The magnetization curve of a spin-(½, ½, 1) Heisenberg strip with three sites, one heptagon and one octagon per cell

Each cell n ∈ ℤ has spins aₙ, bₙ and cₙ of lengths ½, ½ and 1 (ħ = 1), and

H = H₀ − h Sᶻ_total, with H₀ = Σₙ [aₙ·bₙ + aₙ·bₙ₊₁ + bₙ·cₙ + cₙ·aₙ₊₂].

Bound M, the ground state's Sᶻ per cell, for h ≥ 0.

Bounds on energies, M and h are rounded outwards (lower ones down, upper ones up). Widths come from the printed bounds.

Let e(h) be the ground-state energy per cell. At h = 0.9, the translates of

K = 0.3 a₁·b₁ + 0.7 a₂·b₂ + a₁·b₂ + 0.5 b₁·c₁ + 0.5 b₂·c₂ + c₁·a₃ − 0.9 aᶻ₃ − 0.4 bᶻ₁ − 0.5 bᶻ₂ − 0.8 cᶻ₁ − 0.1 cᶻ₂

add up to H. The lowest sectors of K begin at −2.642 for total Sᶻ = −3/2 (47 states), −2.735 for −½ (66), −2.733 for ½ (66) and −2.699 for 3/2 (47). So e(0.9) ≥ −2.735.

Below, L ≤ e comes in the same way from clusters of up to ten spins, with optimized weights. These are separate certificates, which are not printed, and L(0.9) = −2.485 improves on the bound from K. A matrix-product state with ⟨H₀⟩ ≤ ε and magnetization m (both rounded safely) gives e ≤ U = ε − hm, rounded up. Reversing all spins shows that M ≥ 0 for h > 0. A ground state at h is a trial state at h′, so (h′ − h)M ≤ U(h) − L(h′), and the best h′ on each side gives the last column. A cluster certificate proves M = 2 for h > 3.281.

h | ε | m | U | L | proved M
0 | −2.1678 | 0 | −2.1678 | −2.291 | within ±0.33
0.3 | −2.1678 | 0 | −2.1678 | −2.307 | 0 to 0.53
0.6 | −2.1678 | 0 | −2.1678 | −2.363 | 0 to 0.81
0.9 | −1.828 | 0.5005 | −2.2784 | −2.485 | 0 to 0.98
1.2 | −1.5616 | 0.75 | −2.4616 | −2.665 | 0.17 to 1.11
1.5 | −1.2073 | 1 | −2.7073 | −2.894 | 0.38 to 1.21
1.8 | −1.2073 | 1 | −3.0073 | −3.153 | 0.58 to 1.30
2.1 | −0.9268 | 1.1359 | −3.3121 | −3.458 | 0.71 to 1.43
2.4 | −0.4866 | 1.3333 | −3.6865 | −3.796 | 0.88 to 1.52
2.7 | −0.0497 | 1.5 | −4.0997 | −4.174 | 1.06 to 1.66
3 | 0.4416 | 1.6667 | −4.5585 | −4.595 | 1.28 to 1.81
3.3 | 1.5 | 2 | −5.1 | −5.1 | 2

The trial states stay at m ≈ 0 from h = 0 to 0.6, but with U − L up to 0.1952 there, M is held only loosely. The trial state at h = 0 has, averaged over n, ⟨aₙ·bₙ⟩ = −0.176, ⟨aₙ·bₙ₊₁⟩ = −0.165, ⟨bₙ·cₙ⟩ = −0.916 and ⟨cₙ·aₙ₊₂⟩ = −0.910.

The trial states stay at m ≈ 1 (1/2 of saturation) from h = 1.5 to 1.8, but with U − L up to 0.1867 there, M is held only loosely. The trial state at h = 1.5 has, averaged over n, ⟨aᶻₙ⟩ = −0.058, ⟨bᶻₙ⟩ = 0.258, ⟨cᶻₙ⟩ = 0.799, ⟨aₙ·bₙ⟩ = −0.283, ⟨aₙ·bₙ₊₁⟩ = −0.336, ⟨bₙ·cₙ⟩ = −0.020 and ⟨cₙ·aₙ₊₂⟩ = −0.568.

At h = 0.3, the rows 0 and 0.9 give (−2.291 + 2.1678)/0.3 ≤ M ≤ (−2.1678 + 2.485)/0.6. That interval depends on the cluster (a run of sites in the order a₁, b₁, c₁, a₂, …) as follows.

best of up to three clusters of each length, by the sum of both L | L(0) | L(0.9) | M(0.3) | width, as a part of saturation | time
c₁…b₃ | −2.81 | −3.164 | 0 to 1.67 | 84% | 0.09 s
c₁…c₃ | −2.408 | −2.697 | 0 to 0.89 | 45% | 0.4 s
a₁…b₃ | −2.395 | −2.596 | 0 to 0.72 | 36% | 0.5 s
c₁…b₄ | −2.312 | −2.508 | 0 to 0.57 | 29% | 0.7 s
first table (up to 10 spins) | −2.291 | −2.485 | 0 to 0.53 | 27% | 1 s

The rounded table can't prove an exactly flat plateau, but it limits how wide one can be. A state of magnetization M has ⟨H₀⟩ ≥ L + hM for every row of the first table. To be a ground state it must lie at or below every trial energy, which is possible only between the fields listed here for chosen values of M.

M | ⟨H₀⟩ ≥ | lowest h | highest h
0 | −2.291 | 0 | (−1.828 + 2.291)/0.5005 ≤ 0.93
1 | −1.353 | (−1.353 + 1.828)/(1 − 0.5005) ≥ 0.95 | (−0.4866 + 1.353)/(1.3333 − 1) ≤ 2.60